Onsager's bound for 30 ions in a round harmonic trap

30 classical point ions move in three dimensions: 6 of kind A (charge q = 1, stiffness s = 1), 10 of kind B (charge q = 2, stiffness s = 3), 4 of kind C (charge q = 1, stiffness s = 6) and 10 of kind D (charge q = 2, stiffness s = 8). A pair at distance r has the energy qq′/r, and the trap gives each particle qsρ²/2, where ρ is its distance from the centre. A charge 4 of the same sign is fixed at the centre. Enclose the lowest energy E₀.

Bounds are rounded outwards (lower ones down, upper ones up). Percentage gaps come from the printed bounds.

Onsager's idea is to smear each charge over a ball of radius a. By Newton's theorem that can only lower the repulsions, and it adds the self-energy 3q²/(5a). The result is a charged fluid, whose energy is convex in its density, so it can't lie below the fluid's equilibrium.

The fluid. A layer that encloses the charge y balances at ρ³ = y/s, and adds (3/2)(sy²)^(1/3) per unit charge, whose integral is 0.9(sy⁵)^(1/3). Stiffer kinds lie inside, with empty gaps between them.
kind | y | ρ | energy
D | 4 to 24 | 0.794 to 1.442 | 341.296
C | 24 to 28 | 1.587 to 1.671 | 95.665
B | 28 to 48 | 2.105 to 2.52 | 487.779
A | 48 to 54 | 3.634 to 3.78 | 123.756
The total is 1048.496.

Smearing also raises a particle's trap energy by (3/10)qsa². The two costs are least at a³ = q/s, when the ball has the fluid's density, and then total 0.9q²/a. The table uses the unrounded a.
kind | a | cost each | cost in all
A | 1 | 0.9 | 5.400
B | 0.8736 | 4.12097 | 41.210
C | 0.5503 | 1.63541 | 6.542
D | 0.63 | 5.71464 | 57.146
Subtracting 110.298 gives E₀ ≥ 938.1.

The best of 300 numerical descents gives 938.1 ≤ E₀ ≤ 956.4. Its particles lie at these ρ:
kind | fluid | crystal | 2a | median distance to the nearest particle of any kind
A | 3.63–3.78 | 6 at 3.59–3.60 | 2.00 | 2.15
B | 2.11–2.52 | 10 at 2.24–2.25 | 1.75 | 1.44
C | 1.59–1.67 | 4 at 1.52–1.54 | 1.10 | 1.09
D | 0.79–1.44 | 10 at 1.10–1.15 | 1.26 | 1.12

Overlapping balls account for under 0.1% of the gap (uncertified, from unrounded values): 14 BD pairs within 1.50, the closest at 1.44 (under 0.1%); 10 CD pairs within 1.18, the closest at 1.06 (under 0.1%) and 14 DD pairs within 1.26, the closest at 1.12 (under 0.1%). The rest is the smeared crystal's energy above the fluid's. Relative to the correlation energy, 92.10, by which the crystal undercuts the 1048.496 of the fluid, the gap is 20%. Other shapes, each at its best size, do no better:
smearing | lower bound | gap
hollow spheres | 932.6 | 26%
Gaussian clouds | 934.4 | 24%
balls of one radius, 0.711 | 934.6 | 24%

By the virial theorem the trap holds a third of E₀, so in any ground state its energy is between 312.7 and 318.8.